Onsager's lower bound for Bi¹³⁺

The bismuth ion Bi¹³⁺ has 70 electrons and a fixed nucleus, with H = Σᵢ(−½∇ᵢ² − 83/rᵢ) + W (continuum, nonrelativistic, atomic units), where W sums 1/rᵢⱼ over 2415 pairs. Bound its lowest energy E by replacing W with a one-electron potential.

Bounds are rounded outwards (lower ones down, upper ones up). Gaps and percentages come from the printed numbers.

The Hartree–Fock determinant [Xe] 4f¹⁴ 5d² ³F gives E ≤ −20044. Its repulsion, 6979, is a spherical Hartree energy of 7337 less X = 358 for exchange and self-interaction. Dropping W leaves hydrogenic shells with 2, 8, 18, 32 and 10 electrons, so E ≥ −83²(2/2 + 8/8 + 18/18 + 32/32 + 10/50) ≥ −28934.

Smear each electron into a unit cloud ∝ exp(−|x − xᵢ|²/s²). By Newton's theorem two clouds repel by at most 1/rᵢⱼ, and the 70 clouds minus any screening charge σ have positive Coulomb energy, a square that we drop. If σ is a sum of Gaussians with charges q and radii a,

W ≥ Σᵢu(rᵢ) − D,  u(r) = Σq erf(r/√(a² + s²))/r − 1/(√(2π)s),  D = ΣΣqq′/√(π(a² + a′²)).

The electrons are now independent, so E is at least the sum of the 70 lowest levels of −½∇² − 83/r + u, less D. One Gaussian, with q = 56.8, a = 0.21 and s = 0.058, makes u = 56.8 erf(r/√0.047464)/r − 1/(0.058√(2π)) and D = 56.8²/(0.21√(2π)) ≤ 6128.97. Sturm counts bound the levels from below, per electron: 1s² −3158.10, 2s² −585.83, 2p⁶ −582.50, 3s² −148.28, 3p⁶ −142.68, 3d¹⁰ −130.48, 4s² −53.32, 4p⁶ −49.75, 4d¹⁰ −42.21, 5s² −31.32, 4f¹⁴ −30.38, 5p⁶ −29.83, 5d² −26.82, so E ≥ −14988.12 − 6128.97 ≥ −21118.

Mean radii run from 0.018 to 1.0, so let each electron take, at each r, the allowed s that makes u largest. Each row refits the parameters (the first four rows start from the later ones), and its gap is measured from −20044.

Gaussians in σ | total charge | allowed widths | E ≥ | gap | gap/X | seconds
1 | 56.8 | 0.058 | −21118 | 1074 | 3.00 | 0.5
5 | 70.04 | 0.046 | −20738 | 694 | 1.94 | 0.7
4 | 70 | 0.028, 0.091 | −20507 | 463 | 1.29 | 0.8
5 | 70.21 | 0.021, 0.048, 0.12 | −20449 | 405 | 1.13 | 0.8
1 | 55.1 | all | −20916 | 872 | 2.44 | 0.4
2 | 66 | all | −20439 | 395 | 1.10 | 0.5
3 | 67.8 | all | −20397 | 353 | 0.986 | 1
4 | 69.7 | all | −20391 | 347 | 0.969 | 2
5 | 69.9 | all | −20389 | 345 | 0.964 | 2

Of the first row's gap, more Gaussians alone remove 35%, free widths alone 19%, and both 68%.

With the single width 0.046, (q, a) = (0.84, 0.046), (5.3, 0.059), (15.7, 0.12), (31.5, 0.32), (16.7, 0.7) gives D ≤ 6953.25 and, per electron, the lower bounds 1s² −3087.80, 2s² −541.80, 2p⁶ −531.78, 3s² −139.26, 3p⁶ −131.56, 3d¹⁰ −114.10, 4s² −42.98, 4p⁶ −39.31, 4d¹⁰ −31.79, 4f¹⁴ −21.30, 5s² −20.31, 5p⁶ −18.97, 5d² −16.55, so E ≥ −13784.22 − 6953.25 ≥ −20738.

The last row's (q, a) = (1.6, 0.017), (5.5, 0.048), (14.4, 0.12), (31.4, 0.31), (17, 0.7) gives D ≤ 7243.96 (the unrounded sum of self-energies near 60.1, 251, 689, 1269, 165 and cross terms near 195, 215, 183, 43.8, 691, 621, 150, 1535, 389, 787). At a few radii, with one term for each Gaussian and the smeared electron's self-energy last, adding the terms as rounded:

r | best s | u(r) | screened charge 83 − ru
0.01 | 0.012 | 81 + 124 + 134 + 114 + 27 − 33 = 447 | 78.5
0.03 | 0.018 | 49 + 109 + 131 + 114 + 27 − 22 = 408 | 70.8
0.1 | 0.038 | 16.0 + 53.9 + 106.4 + 109.7 + 27.2 − 10.5 = 302.7 | 52.7
0.3 | 0.088 | 5.3 + 18.3 + 47.8 + 85.0 + 25.6 − 4.5 = 177.5 | 29.8
1 | 0.33 | 1.60 + 5.50 + 14.40 + 31.34 + 15.85 − 1.21 = 67.48 | 15.5
3 | 1.3 | 0.53 + 1.83 + 4.79 + 10.45 + 5.64 − 0.31 = 22.93 | 14.2

Its lowest levels, beside those of the bare nucleus:

subshell | electrons | −83²/2n² | level ≥ | running sum
1s | 2 | −3445 | −3013.55 | −6027.10
2s | 2 | −861 | −522.21 | −7071.52
2p | 6 | −861 | −505.19 | −10102.66
3s | 2 | −383 | −134.14 | −10370.94
3p | 6 | −383 | −125.70 | −11125.14
3d | 10 | −383 | −109.57 | −12220.84
4s | 2 | −215 | −38.37 | −12297.58
4p | 6 | −215 | −34.54 | −12504.82
4d | 10 | −215 | −27.34 | −12778.22
4f | 14 | −215 | −17.41 | −13021.96
5s | 2 | −138 | −13.95 | −13049.86
5p | 6 | −138 | −12.48 | −13124.74
5d | 2 | −138 | −9.89 | −13144.52

So E ≥ −13144.52 − 7243.96 ≥ −20389, and the gap of 345 is 1.7% of the upper bound's size and 4.9% of the repulsion. Deleting each Gaussian in turn, without refitting, costs 60, 334, 1004, 1603 and 182.

Evaluating each step in the determinant splits the gap (uncertified):

source | first row | last row
smearing | 450 | 150
square: clouds about their spherical mean | 259 | 191
square: that mean minus σ | 290 | 1
the rest: orbital relaxation, mesh and rounding | 75 | 3

The hole energy, u minus the potential of σ, stands in for exchange. Per electron:

orbital | ⟨r⟩ | s there | exchange | hole energy | ratio
1s | 0.018 | 0.014 | −29.1 | −44.6 | 1.5
2s | 0.077 | 0.032 | −12.1 | −21.0 | 1.7
2p | 0.065 | 0.028 | −12.0 | −23.3 | 1.9
3s | 0.19 | 0.061 | −6.12 | −11.1 | 1.8
3p | 0.18 | 0.058 | −5.99 | −11.7 | 2.0
3d | 0.16 | 0.053 | −5.82 | −12.3 | 2.1
4s | 0.42 | 0.12 | −3.26 | −5.87 | 1.8
4p | 0.42 | 0.12 | −3.11 | −5.91 | 1.9
4d | 0.42 | 0.12 | −2.81 | −5.82 | 2.1
4f | 0.42 | 0.12 | −2.37 | −5.54 | 2.3
5s | 0.88 | 0.28 | −1.21 | −2.56 | 2.1
5p | 0.92 | 0.30 | −1.04 | −2.45 | 2.4
5d | 1.0 | 0.33 | −0.918 | −2.17 | 2.4

Summed over the determinant's electrons, hole energies overshoot exchange by 31, 86, 109, 97 and 14 in shells n = 1, 2, 3, 4 and 5. The gap is 37 times the 5d orbital's binding energy, 9.31, far too coarse for ionization energies.